Ground-state bootstrap of coupled anharmonic modes

On the whole of ℝ³, with ħ = 1, H = 0.5p_x² + 0.125p_y² + 0.5p_z² + V and
  V = 0.5x⁴ + 0.5y² + 0.1y⁴ − z² + 0.5z⁴ − 0.5xy − 0.5xy² + 0.5yz².
Bound the ground energy E₀ on both sides.

Bounds, including derived ones, are rounded outwards (lower ones down, upper ones up). Widths, growth factors and percentages come from the printed numbers.

The ground state is invariant under z → −z. The partial derivatives of V are
  V_x = 2x³ − 0.5y² − 0.5y
  V_y = 0.4y³ − xy + 0.5z² − 0.5x + y
  V_z = 2z³ + yz − 2z
Stationarity, ⟨[H, O]⟩ = 0, gives
  O = xp_x: ⟨p_x²⟩ = 2⟨x⁴⟩ − 0.5⟨xy²⟩ − 0.5⟨xy⟩
  O = yp_y: ⟨p_y²⟩ = 1.6⟨y⁴⟩ − 4⟨xy²⟩ + 2⟨yz²⟩ − 2⟨xy⟩ + 4⟨y²⟩
  O = zp_z: ⟨p_z²⟩ = 2⟨z⁴⟩ + ⟨yz²⟩ − 2⟨z²⟩
  O = p_x: 2⟨x³⟩ − 0.5⟨y²⟩ − 0.5⟨y⟩ = 0
  O = p_y: 0.4⟨y³⟩ − ⟨xy⟩ + 0.5⟨z²⟩ − 0.5⟨x⟩ + ⟨y⟩ = 0
So E₀ = ⟨ε⟩, with ε = 1.5x⁴ + 0.3y⁴ + 1.5z⁴ − 1.25xy² + 1.25yz² − xy + y² − 2z².

Every state has ⟨O†O⟩ ≥ 0, and the ground state also has ⟨O†[H, O]⟩ ≥ 0, as O cannot lower its energy. For O = ∂_x + W, with a polynomial W, these are ⟨P⟩ ≥ 0 and ⟨N⟩ ≥ 0, where
  P = xV_x + W² − W_x, N = ½V_xx − 2WV_x + 0.5W_x² + 0.125W_y² + 0.5W_z², and likewise in the other variables, with their own ⟨p²⟩ from above as the first term of P.

From below:
  O = ∂_x + x − 0.3y + 0.1xy − 0.3y²: P₁ = 2x⁴ + 0.01x²y² − 0.06xy³ + 0.09y⁴ + 0.2x²y − 1.16xy² + 0.18y³ + x² − 1.1xy + 0.09y² − 0.1y − 1
  O = ∂_y − 0.1x + 1.9y − 0.1x² − 0.2xy − 0.3y² + 0.8z²: P₂ = 0.01x⁴ + 0.04x³y + 0.1x²y² − 0.16x²z² + 0.12xy³ − 0.32xyz² + 1.69y⁴ − 0.48y²z² + 0.64z⁴ + 0.02x³ − 0.34x²y − 4.7xy² − 0.16xz² − 1.14y³ + 5.04yz² + 0.01x² − 2.38xy + 7.61y² + 0.2x + 0.6y − 1.9
  O = ∂_z + 0.4z: P₃ = 2z⁴ + yz² − 1.84z² − 0.4
  ε − 0.5P₁ − 0.125P₂ − 0.5P₃ = 0.49875x⁴ − 0.005x³y − 0.0175x²y² + 0.02x²z² + 0.015xy³ + 0.04xyz² + 0.04375y⁴ + 0.06y²z² + 0.42z⁴ − 0.0025x³ − 0.0575x²y − 0.0825xy² + 0.02xz² + 0.0525y³ + 0.12yz² − 0.50125x² − 0.1525xy + 0.00375y² − 1.08z² − 0.025x − 0.025y + 0.9375
This equals 0.04 + vᵀGv, where the positive pivots of G's Gaussian elimination show that it is a sum of squares:
  v = (z², y², xy, x², y, x, 1), G = [0.42, 0.03, 0.02, 0.01, 0.06, 0.01, −0.54; 0.03, 0.04375, 0.0075, −0.045, 0.02625, −0.013, −0.035; 0.02, 0.0075, 0.0725, −0.0025, −0.02825, 0.043, −0.052; 0.01, −0.045, −0.0025, 0.49875, −0.07175, −0.00125, −0.28; 0.06, 0.02625, −0.02825, −0.07175, 0.07375, −0.02425, −0.0125; 0.01, −0.013, 0.043, −0.00125, −0.02425, 0.05875, −0.0125; −0.54, −0.035, −0.052, −0.28, −0.0125, −0.0125, 0.8975], pivots ≈ 0.42, 0.042, 0.071, 0.45, 0.032, 0.025, 0.023
Hence E₀ ≥ 0.04.

From above:
  O = ∂_x + 2.4x: N₄ = −9.6x⁴ + 2.4xy² + 3x² + 2.4xy + 2.88
  O = ∂_y + 2.9y: N₅ = −2.32y⁴ + 5.8xy² − 2.9yz² + 2.9xy − 5.2y² − 0.5x + 1.55125
  O = ∂_z + 2z: N₆ = −8z⁴ − 4yz² + 11z² + 0.5y + 1
  −ε − 0.19N₄ − 0.18N₅ − 0.19N₆ + 0.06V_x + 0.13V_y = 0.324x⁴ + 0.1176y⁴ + 0.02z⁴ + 0.12x³ − 0.25xy² + 0.052y³ + 0.032yz² − 0.57x² − 0.108xy − 0.094y² − 0.025z² + 0.025x + 0.005y − 1.016425
This equals −1.48 + vᵀGv:
  v = (z², y², xy, x², y, x, 1), G = [0.02, 0, 0, 0, 0.016, 0, −0.0125; 0, 0.1176, 0, −0.023, 0.026, −0.088, −0.079; 0, 0, 0.046, 0, −0.037, 0.017, −0.017; 0, −0.023, 0, 0.324, −0.017, 0.06, −0.33; 0.016, 0.026, −0.037, −0.017, 0.064, −0.037, 0.0025; 0, −0.088, 0.017, 0.06, −0.037, 0.09, 0.0125; −0.0125, −0.079, −0.017, −0.33, 0.0025, 0.0125, 0.463575], pivots ≈ 0.020, 0.12, 0.046, 0.32, 0.015, 0.012, 0.019
Hence E₀ ≤ 1.48.

Give weight 1 to x, y and z and weight 2 to each momentum. Both conditions, for all O up to a total weight, and stationarity, for products of two such O, form a semidefinite program in the moments. Its least and greatest ⟨H⟩ bound E₀, and its duals are checked exactly. The width between the bounds is relative to the zero-point energy, E₀ − min V ≈ 1.50.

constraints | free moments | lower | upper | width | seconds
⟨V⟩ with position moments only | 21 | −0.6892 | none | — | 0.03
weight 2, without ⟨O†[H, O]⟩ ≥ 0 | 18 | 0.11 | none | — | 0.05
weight 2 (13 operators) | 28 | 0.11 | 1.37 | 0.84 | 0.07
weight 3 (32 operators) | 78 | 0.787 | 0.98 | 0.13 | 0.5
weight 4 (71 operators) | 149 | 0.80794 | 0.825 | 0.011 | 4
weight 5 (140 operators) | 297 | 0.8080701 | 0.808132 | 4.1×10⁻⁵ | 62

Trial states give E₀ ≤ 0.827 (Hartree product) and E₀ ≤ 0.8080740 (24 oscillator states a variable). The bootstrap's upper bound passes the first at weight 4.

With constraints left out at weight 3, each bound's distance from the opposite end of the best interval, [0.8080701, 0.8080740], grows by the factor in brackets:

restriction | lower | upper
no O above weight 2 mixes variables | 0.784 (×1.1) | 1.02 (×1.2)
⟨O†[H, O]⟩ ≥ 0 only to weight 2, stationarity kept | 0.11 (×33) | 1.37 (×3.3)
⟨O†O⟩ only to weight 2 | 0.11 (×33) | 1.33 (×3.0)
no O of weight 3 acts on x | 0.62 (×8.9) | 1.27 (×2.7)
no O of weight 3 acts on z | 0.26 (×26) | 1.04 (×1.3)

The same constraints bound other means. The further columns are uncertified.

mean of | certified at weight 3 | a loose optimum at weight 2, without ⟨O†[H, O]⟩ ≥ 0 | Hartree product state
x | [−0.014, 0.043] | −0.0058 | 0.0071
y | [−0.34, −0.18] | −0.48 | −0.26
x² | [0.349, 0.381] | 0.50 | 0.36
y² | [0.279, 0.361] | 0.45 | 0.28
z² | [0.55, 0.91] | 1.31 | 0.66
xy | [0.007, 0.045] | 0.0068 | −0.0018
y²z² | [0.18, 0.36] | 0.59 | 0.19
x²z² | [0.19, 0.38] | 0.66 | 0.24
x⁴ | [0.357, 0.388] | 0.25 | 0.35

The covariance of x and y is in [0.002, 0.060], so they are correlated. The variance of z is at least 0.55, so the dipole sum rule makes its polarizability at least 4 × 0.55² ≥ 1.210. A Gaussian with variances 0.35, 0.22 and 0.52, centred at (0.01, −0.2, 0), gives E₀ ≤ 0.9067, above the best upper bound by 6.6% of the zero-point energy.